Mean-field theory and entanglement in the XXZ model on an open chain of four sites

Each site has a spin ½ with Pauli matrices X, Y, Z, and a string is a product of these. Is the lowest energy of a product of single-site states also a lower bound on the lowest eigenvalue E₀?
  (a) H = 2X₁X₂ + 2Y₁Y₂ + 2X₂X₃ + 2Y₂Y₃ + 2X₃X₄ + 2Y₃Y₄ + Z₁Z₂ − Z₂Z₃ + Z₃Z₄
  (b) H = 2X₁X₂ + 2Y₁Y₂ + 2X₂X₃ + 2Y₂Y₃ + 2X₃X₄ + 2Y₃Y₄ + 3Z₁Z₂ + 3Z₂Z₃ + 3Z₃Z₄

Bounds are rounded outwards (lower ones down, upper ones up). Percentages come from the rounded numbers as printed.

(a) Such a product, with Bloch vectors (xᵢ, yᵢ, zᵢ), has the energy E = 2x₁x₂ + 2y₁y₂ + 2x₂x₃ + 2y₂y₃ + 2x₃x₄ + 2y₃y₄ + z₁z₂ − z₂z₃ + z₃z₄. Each vector has length at most 1, so with one Lagrange multiplier for each site,
  L = 2(x₁² + y₁² + z₁²) + 4(x₂² + y₂² + z₂²) + 4(x₃² + y₃² + z₃²) + 2(x₄² + y₄² + z₄²) ≤ 12,
and completing the squares gives
  2E + L = 2(x₁ + x₂)² + 2(x₂ + x₃)² + 2(x₃ + x₄)² + 2(y₁ + y₂)² + 2(y₂ + y₃)² + 2(y₃ + y₄)² + (1/2)(2z₁ + z₂)² + (1/2)(z₃ + 2z₄)² + (1/14)(7z₂ − 2z₃)² + (45/14)z₃².
So every product of single-site states, and every mixture of them, has E ≥ −6.

Now allow entanglement, and start from the state with X₁X₂ = Y₁Y₂ = X₃X₄ = Y₃Y₄ = −1. With c = cos θ and s = sin θ, U = exp(iθG/2) has U†PU = cP + i·sPG if P anticommutes with G. Apply U in turn for
  G = Y₁Z₂X₃, c₁ = 24/25, s₁ = 7/25
  G = Y₂Z₃X₄, c₂ = 24/25, s₂ = −7/25
Only products of the fixed strings have nonzero means in the starting state, so ⟨X₁X₂⟩ = ⟨X₃X₄⟩ = −c₂ = −24/25, ⟨Y₁Y₂⟩ = ⟨Y₃Y₄⟩ = −c₁ = −24/25, ⟨X₂X₃⟩ = −s₁ = −7/25, ⟨Y₂Y₃⟩ = s₂ = −7/25, ⟨Z₁Z₂⟩ = ⟨Z₃Z₄⟩ = −c₁c₂ = −576/625, ⟨Z₂Z₃⟩ = s₁s₂ = −49/625. This gives ⟨H⟩ = 2·(−24/25) + 2·(−24/25) + 2·(−7/25) + 2·(−7/25) + 2·(−24/25) + 2·(−24/25) − 576/625 + 49/625 − 576/625 = −10.5648. That is 76% deeper than the bound on products. So mean-field theory gives no lower bound, and every ground state is entangled.

On any set of mutually anticommuting strings P, Σ⟨P⟩² ≤ 1, because the operator Σ⟨P⟩P has the mean Σ⟨P⟩² and squares to that same number. These inequalities can be added with weights. The weighted sets
  2 × {Y₁Y₂, X₂X₃}
  1 × {X₂X₃, Z₁Z₂}
  1 × {X₁X₂, Z₂Z₃}
  1 × {X₁X₂, Y₂Y₃}
  2 × {Y₂Y₃, X₃X₄}
  1 × {Y₂Y₃, Z₃Z₄}
  1 × {X₂X₃, Y₃Y₄}
  1 × {Y₃Y₄, Z₂Z₃}
add up to 2⟨X₁X₂⟩² + 2⟨Y₁Y₂⟩² + 4⟨X₂X₃⟩² + 4⟨Y₂Y₃⟩² + 2⟨X₃X₄⟩² + 2⟨Y₃Y₄⟩² + ⟨Z₁Z₂⟩² + 2⟨Z₂Z₃⟩² + ⟨Z₃Z₄⟩² ≤ 10. By Cauchy–Schwarz, with each squared coupling divided by its coefficient in that sum,
  ⟨H⟩² ≤ 10·(4/2 + 4/2 + 4/4 + 4/4 + 4/2 + 4/2 + 1 + 1/2 + 1) = 125,
so all states have ⟨H⟩ ≥ −5√5 ≥ −11.1804.

Hence −11.1804 ≤ E₀ ≤ −10.5648, a gap of 5.8% of the trial energy's depth below the spectrum's mean (at 0). Numerically (uncertified) E₀ ≈ −10.5989, so the lower bound has 94% of the slack.

(b) Here E = 2x₁x₂ + 2y₁y₂ + 2x₂x₃ + 2y₂y₃ + 2x₃x₄ + 2y₃y₄ + 3z₁z₂ + 3z₂z₃ + 3z₃z₄. With
  L = 3(x₁² + y₁² + z₁²) + 6(x₂² + y₂² + z₂²) + 6(x₃² + y₃² + z₃²) + 3(x₄² + y₄² + z₄²) ≤ 18,
we have
  2E + L = 3(z₁ + z₂)² + 3(z₂ + z₃)² + 3(z₃ + z₄)² + (1/3)(3x₁ + 2x₂)² + (1/3)(2x₃ + 3x₄)² + (1/3)(3y₁ + 2y₂)² + (1/3)(2y₃ + 3y₄)² + (2/21)(7x₂ + 3x₃)² + (80/21)x₃² + (2/21)(7y₂ + 3y₃)² + (80/21)y₃².
So every product of single-site states has E ≥ −9.

Now allow entanglement, and start from the state with X₁X₂ = Z₁Z₂ = X₃X₄ = Z₃Z₄ = −1. Apply U in turn for
  G = X₁Y₂Z₃, c₁ = 12/13, s₁ = 5/13
  G = Y₂X₃Z₄, c₂ = 24/25, s₂ = 7/25
  G = Z₁Y₂X₃, c₃ = 40/41, s₃ = −9/41
Then ⟨X₁X₂⟩ = ⟨X₃X₄⟩ = −c₁c₂ = −288/325, ⟨Y₁Y₂⟩ = ⟨Y₃Y₄⟩ = −c₁c₃ = −480/533, ⟨X₂X₃⟩ = −s₁s₂c₃ + c₂s₃ = −4208/13325, ⟨Y₂Y₃⟩ = −s₂c₃ + s₁c₂s₃ = −944/2665, ⟨Z₁Z₂⟩ = ⟨Z₃Z₄⟩ = −c₂c₃ − s₁s₂s₃ = −2433/2665, ⟨Z₂Z₃⟩ = −s₁ = −5/13. This gives ⟨H⟩ = 2·(−288/325) + 2·(−480/533) + 2·(−4208/13325) + 2·(−944/2665) + 2·(−288/325) + 2·(−480/533) + 3·(−2433/2665) + 3·(−5/13) + 3·(−2433/2665) ≤ −15.1184. That is 68% deeper than the bound on products, so the ground state is entangled.

The weighted sets
  1 × {Y₁Y₂, X₂X₃}
  3 × {X₂X₃, Z₁Z₂}
  2 × {X₁X₂, Z₂Z₃}
  1 × {Y₁Y₂, Z₂Z₃}
  1 × {Y₂Y₃, X₃X₄}
  1 × {X₃X₄, Z₂Z₃}
  3 × {Y₂Y₃, Z₃Z₄}
  2 × {Y₃Y₄, Z₂Z₃}
add up to 2⟨X₁X₂⟩² + 2⟨Y₁Y₂⟩² + 4⟨X₂X₃⟩² + 4⟨Y₂Y₃⟩² + 2⟨X₃X₄⟩² + 2⟨Y₃Y₄⟩² + 3⟨Z₁Z₂⟩² + 6⟨Z₂Z₃⟩² + 3⟨Z₃Z₄⟩² ≤ 14. By Cauchy–Schwarz,
  ⟨H⟩² ≤ 14·(4/2 + 4/2 + 4/4 + 4/4 + 4/2 + 4/2 + 9/3 + 9/6 + 9/3) = 245,
so all states have ⟨H⟩ ≥ −7√5 ≥ −15.6525.

Hence −15.6525 ≤ E₀ ≤ −15.1184, a gap of 3.5% of the trial energy's depth below the spectrum's mean (at 0). Numerically E₀ ≈ −15.1493, so the lower bound has 94% of the slack.